Squares of differential operators for a quartic dispersion

(a) On the line, with p = −i d/dx, let H = p⁴ − 4p² + (1/2)x⁴ + x². Enclose E₀, the infimum of ⟨H⟩.
(b) As in (a), with H = p⁴ − 4p² + (1/2)x⁴ + 2x².
(c) As in (a), with H = p⁴ − 4p² + (1/2)x⁴ + 4x².

Bounds are rounded outwards (lower ones down, upper ones up). Gaps and percentages come from the rounded numbers as printed.

(a) H is real, so take ψ real. Products are reduced by parts: ∫fψψ′ = −½∫f′ψ², ∫fψ′ψ″ = −½∫f′ψ′² and ∫fψψ″ = ∫(½f″ψ² − fψ′²).

The squares
  ‖ψ″ + (51/25)ψ‖² = ⟨p⁴ − (102/25)p² + 2601/625⟩
  (1/2)‖x²ψ − (3/25)ψ‖² = ⟨(1/2)x⁴ − (3/25)x² + 9/1250⟩
  (2/25)‖ψ′ + (7/2)xψ‖² = ⟨(2/25)p² + (49/50)x² − 7/25⟩
  (7/50)‖xψ‖² = ⟨(7/50)x²⟩
add up to ⟨H + 4861/1250⟩, so E₀ ≥ −4861/1250 > −3.89.

Mixing xψ′ into the squares does better:
  ‖ψ″ + (7/10)x²ψ + (7/6)xψ′ + (47/30)ψ‖² = ⟨p⁴ − (7/180)px²p − (43/10)p² + (49/100)x⁴ − (77/300)x² + 152/75⟩
  (1/100)‖x²ψ + (5/3)xψ′ + (1/3)ψ‖² = ⟨(1/36)px²p + (1/100)x⁴ − (13/300)x² − 1/225⟩
  (1/90)‖xψ′‖² = ⟨(1/90)px²p⟩
  (3/10)‖ψ′ + 2xψ‖² = ⟨(3/10)p² + (6/5)x² − 3/5⟩
  (1/10)‖xψ‖² = ⟨(1/10)x²⟩
These add up to ⟨H + 64/45⟩, so E₀ ≥ −64/45 > −1.43.

The state e^(−x²) has ⟨p⁴⟩ = 3, ⟨p²⟩ = 1, ⟨x⁴⟩ = 3/16 and ⟨x²⟩ = 1/4, so E₀ ≤ 3 − 4 + 3/32 + 1/4 = −21/32 < −0.65.

The state (1 − x²/3)e^(−x²/2) has ⟨p⁴⟩ = 91/36, ⟨p²⟩ = 55/54, ⟨x⁴⟩ = 11/36 and ⟨x²⟩ = 5/18, so E₀ ≤ 91/36 − 110/27 + 11/72 + 5/18 = −241/216 < −1.11.

So −1.43 ≤ E₀ ≤ −1.11, a gap of 11% of the height above the least value of H's Weyl symbol (2.79). Numerically (uncertified) E₀ ≈ −1.207. On the same scale the lower bounds −3.89 and −1.43 miss it by 96% and 8.0%, and the upper bounds −0.65 and −1.11 by 20% and 3.5%.

(b) The squares
  ‖ψ″ + (21/10)ψ‖² = ⟨p⁴ − (21/5)p² + 441/100⟩
  (1/2)‖x²ψ − (3/25)ψ‖² = ⟨(1/2)x⁴ − (3/25)x² + 9/1250⟩
  (1/5)‖ψ′ + 3xψ‖² = ⟨(1/5)p² + (9/5)x² − 3/5⟩
  (8/25)‖xψ‖² = ⟨(8/25)x²⟩
add up to ⟨H + 9543/2500⟩, so E₀ ≥ −9543/2500 > −3.818.

Mixing xψ′ into the squares does better:
  ‖ψ″ + (7/10)x²ψ + (7/6)xψ′ + (49/30)ψ‖² = ⟨p⁴ − (7/180)px²p − (133/30)p² + (49/100)x⁴ − (49/300)x² + 973/450⟩
  (1/100)‖x²ψ + (5/3)xψ′ − ψ‖² = ⟨(1/36)px²p + (1/100)x⁴ − (7/100)x² + 2/75⟩
  (1/90)‖xψ′ + ψ‖² = ⟨(1/90)px²p⟩
  (13/30)‖ψ′ + (29/13)xψ‖² = ⟨(13/30)p² + (841/390)x² − 29/30⟩
  (1/13)‖xψ‖² = ⟨(1/13)x²⟩
These add up to ⟨H + 11/9⟩, so E₀ ≥ −11/9 > −1.223.

The state e^(−x²) has ⟨p⁴⟩ = 3, ⟨p²⟩ = 1, ⟨x⁴⟩ = 3/16 and ⟨x²⟩ = 1/4, so E₀ ≤ 3 − 4 + 3/32 + 1/2 = −13/32 < −0.406.

The state (1 − x²/3)e^(−x²/2) has ⟨p⁴⟩ = 91/36, ⟨p²⟩ = 55/54, ⟨x⁴⟩ = 11/36 and ⟨x²⟩ = 5/18, so E₀ ≤ 91/36 − 110/27 + 11/72 + 5/9 = −181/216 < −0.837.

So −1.223 ≤ E₀ ≤ −0.837, a gap of 12% of the height above the least value of H's Weyl symbol (3.10). Numerically (uncertified) E₀ ≈ −0.9050. On the same scale the lower bounds −3.818 and −1.223 miss it by 94% and 10%, and the upper bounds −0.406 and −0.837 by 16% and 2.2%.

(c) The squares
  ‖ψ″ + (17/8)ψ‖² = ⟨p⁴ − (17/4)p² + 289/64⟩
  (1/2)‖x²ψ − (1/8)ψ‖² = ⟨(1/2)x⁴ − (1/8)x² + 1/128⟩
  (1/4)‖ψ′ + 4xψ‖² = ⟨(1/4)p² + 4x² − 1⟩
  (1/8)‖xψ‖² = ⟨(1/8)x²⟩
add up to ⟨H + 451/128⟩, so E₀ ≥ −451/128 > −3.53.

Mixing xψ′ into the squares does better:
  ‖ψ″ + (7/10)x²ψ + (23/20)xψ′ + (7/4)ψ‖² = ⟨p⁴ − (31/400)px²p − (93/20)p² + (49/100)x⁴ + (7/200)x² + 49/20⟩
  (1/100)‖x²ψ − (1/2)xψ′ − (5/2)ψ‖² = ⟨(1/400)px²p + (1/100)x⁴ − (7/200)x² + 1/20⟩
  (3/40)‖xψ′ + (1/3)ψ‖² = ⟨(3/40)px²p − 1/60⟩
  (13/20)‖ψ′ + (32/13)xψ‖² = ⟨(13/20)p² + (256/65)x² − 8/5⟩
  (4/65)‖xψ‖² = ⟨(4/65)x²⟩
These add up to ⟨H + 53/60⟩, so E₀ ≥ −53/60 > −0.89.

The state e^(−x²) has ⟨p⁴⟩ = 3, ⟨p²⟩ = 1, ⟨x⁴⟩ = 3/16 and ⟨x²⟩ = 1/4, so E₀ ≤ 3 − 4 + 3/32 + 1 = 3/32 < 0.10.

The state (1 − x²/3)e^(−x²/2) has ⟨p⁴⟩ = 91/36, ⟨p²⟩ = 55/54, ⟨x⁴⟩ = 11/36 and ⟨x²⟩ = 5/18, so E₀ ≤ 91/36 − 110/27 + 11/72 + 10/9 = −61/216 < −0.28.

So −0.89 ≤ E₀ ≤ −0.28, a gap of 17% of the height above the least value of H's Weyl symbol (3.66). Numerically (uncertified) E₀ ≈ −0.345. On the same scale the lower bounds −3.53 and −0.89 miss it by 87% and 15%, and the upper bounds 0.10 and −0.28 by 12% and 1.8%.